Casimir inequalities for the spin-1 Heisenberg chain of corner-sharing pentagons

Each cell n ∈ ℤ has spins aₙ, bₙ, cₙ and dₙ of length 1 (ħ = 1), and

H = Σₙ [aₙ·bₙ + bₙ·dₙ + dₙ·aₙ₊₁ + aₙ·cₙ + cₙ·aₙ₊₁].

Bound the ground-state energy per cell, e, in exact rationals by adding angular momenta.

Bounds and percentage ranges are rounded outwards (lower ends down, upper ends up), but a fraction's decimal after ≈ is rounded to the nearest. The gap and percentages come from the printed bounds.

Averaged over n, let x = ⟨aₙ·bₙ + dₙ·aₙ₊₁⟩/2, y = ⟨bₙ·dₙ⟩ and z = ⟨aₙ·cₙ + cₙ·aₙ₊₁⟩/2, so that e = 2x + y + 2z. A block here is two groups of spins, with one coupling inside each and one between them. The pairs in a group of total length A add up to [A(A + 1) − Σs(s + 1)]/2, and groups of lengths A ≥ B have a scalar product in [−B(A + 1), AB]. A block's lowest level, averaged over its images under the lattice's symmetries, is a linear inequality on the means, and a linear program combines these.

Single bonds give x ≥ −2, y ≥ −2 and z ≥ −2, so e ≥ −4 − 2 − 4 = −10.

Blocks of three spins:
- a₂·(d₁ + b₂) ≥ −1×(2 + 1), so x ≥ −3/2 (the last optimum had −2).
- b₁·(a₁ + d₁) ≥ −1×(2 + 1), so x + y ≥ −3 (was −4).
- c₁·(a₁ + a₂) ≥ −1×(2 + 1), so z ≥ −3/2 (was −2).
Then e = x + (x + y) + 2z ≥ −3/2 − 3 − 3 = −15/2 = −7.5. An optimal point is x = −3/2, y = −3/2, z = −3/2.

Blocks of four spins:
- a₂·(c₁ + d₁ + c₂) ≥ −1×(3 + 1), so x + 2z ≥ −4 (was −9/2).
Then e = (x + y) + (x + 2z) ≥ −3 − 4 = −7. An optimal point is x = −1, y = −2, z = −3/2. Such blocks of five or six gain nothing in x, y and z alone.

Bring in the uncoupled p = ⟨bₙ·cₙ + cₙ·dₙ⟩/2 and q = ⟨aₙ·dₙ + bₙ·aₙ₊₁⟩/2, which must cancel in the end:
- With a₁ + c₁ + d₁ of length 0, 1, 2 or 3, 2 b₁·(a₁ + c₁ + d₁) + a₁·c₁ + a₁·d₁ + c₁·d₁ is at least 0 − 3 = −3, −4 − 2 = −6, −6 + 0 = −6 or −8 + 3 = −5, so 2x + 2y + z + 3p + q ≥ −6.
- With b₁ + d₁ of length 0, 1 or 2, (a₁ + a₂)·(b₁ + d₁) + 3 b₁·d₁ is at least 0 − 6 = −6, −3 − 3 = −6 or −6 + 3 = −3, so 2x + 3y + 2q ≥ −6.
- a₂·(c₁ + d₁ + b₂ + c₂) ≥ −1×(4 + 1), so x + z ≥ −5/2.
- With a₁ + c₁ of length 0, 1 or 2, −d₁·(a₁ + c₁) + a₁·c₁ is at least 0 − 2 = −2, −1 − 1 = −2 or −2 + 1 = −1, so z − p − q ≥ −2.
Then e = (1/5)(2x + 2y + z + 3p + q) + (1/5)(2x + 3y + 2q) + (6/5)(x + z) + (3/5)(z − p − q) ≥ −6/5 − 6/5 − 3 − 6/5 = −33/5 = −6.6. An optimal point is x = −23/20, y = −8/5, z = −27/20, p = 1/10, q = 11/20.

Bring in the uncoupled r = ⟨cₙ·bₙ₊₁ + dₙ·cₙ₊₁⟩/2 and t = ⟨cₙ·cₙ₊₁⟩, which must cancel in the end:
- With a₁ + d₁ of length 0, 1 or 2, 2 b₁·(a₁ + d₁) + a₁·d₁ is at least 0 − 2 = −2, −4 − 1 = −5 or −6 + 1 = −5, so 2x + 2y + q ≥ −5.
- With c₁ + d₁ + c₂ of length 0, 1, 2 or 3, 3 a₂·(c₁ + d₁ + c₂) + c₁·d₁ + c₁·c₂ + d₁·c₂ is at least 0 − 3 = −3, −6 − 2 = −8, −9 + 0 = −9 or −12 + 3 = −9, so 3x + 6z + p + r + t ≥ −9.
- With c₁ + d₁ of length 0, 1 or 2, −2 c₂·(c₁ + d₁) + c₁·d₁ is at least 0 − 2 = −2, −2 − 1 = −3 or −4 + 1 = −3, so p − 2r − 2t ≥ −3.
Then e = (1/10)(2x + 2y + z + 3p + q) + (2/5)(2x + 2y + q) + (3/5)(x + z) + (2/15)(3x + 6z + p + r + t) + (1/2)(z − p − q) + (1/15)(p − 2r − 2t) ≥ −3/5 − 2 − 3/2 − 6/5 − 1 − 1/5 = −13/2 = −6.5. An optimal point is x = −3/2, y = −3/2, z = −1, p = 0, q = 1, r = 1, t = 1/2.

All two-group blocks of up to six among seven consecutive spins (ordered a₁, b₁, c₁, d₁, a₂, …), with 15 unknowns, give e ≥ −171/28 ≈ −6.1071 from 8 inequalities, a separate certificate that is not printed. The uncoupled p, q, r and t were picked with hindsight, by trying subsets of the means in this program's certificate.

From above, take products of blocks in which two groups at full length are coupled to their least total spin. The projection theorem gives the moments, and a bond between blocks has their product. Periods of 1 and 2 cells were searched.
- Single spins, repeated every cell: point a₁, d₁ up and b₁, c₁ down. Then x = (−1 + 1)/2 = 0, y = −1 and z = −1, so e ≤ −3.
- Pairs, repeated every cell: couple b₁ with d₁ to a singlet, so that ⟨b₁·d₁⟩ = −2; point a₁ up and c₁ down. Then x = 0, y = −2 and z = −1, so e ≤ −4.
- Up to five spins, repeated every cell: couple a₁ + d₁ (spin 2) with b₁ + c₁ (spin 2) to a singlet, so that, for example, ⟨a₁·b₁⟩ = −3/2. Then x = (−3/2 + 0)/2 = −3/4, y = −3/2 and z = (−3/2 + 0)/2 = −3/4, so e ≤ −9/2 = −4.5.

Numerically, locally translation-invariant density matrices on 7 spins certify e ≥ −5.599 (0.7 s for the best cluster tried), and a matrix-product state of bond dimension 32 certifies e ≤ −5.480 (2 s). The gap between the rational bounds −171/28 (from all two-group blocks) and −9/2 is 1.607, about 29% of |e| ≈ 5.480. By the numerical bounds, the rational lower bound's own error is 31 to 40% of that gap.

The matrix-product state has x = −0.930, y = −1.493, z = −1.064, p = 0.192, q = 0.391, r = 0.402 and t = 0.718 (uncertified). Its excess over −13/2 is the sum of each inequality's slack times its multiplier:

inequality | slack | multiplier | product
2x + 2y + z + 3p + q ≥ −6 | 1.057 | 1/10 | 0.106
2x + 2y + q ≥ −5 | 0.545 | 2/5 | 0.218
x + z ≥ −5/2 | 0.506 | 3/5 | 0.304
3x + 6z + p + r + t ≥ −9 | 1.138 | 2/15 | 0.152
z − p − q ≥ −2 | 0.353 | 1/2 | 0.177
p − 2r − 2t ≥ −3 | 0.952 | 1/15 | 0.063

These products, from the rounded means, add up to 1.020.

With coupling J on the z bonds, e = 2x + y + 2Jz. Leaving out the uncoupled pairs, the inequalities above give:

J | optimal x, y, z | e ≥
0 to 1/2 | −3/2, −3/2, −1 | −9/2 − 2J
1/2 to 4 | −1, −2, −3/2 | −4 − 3J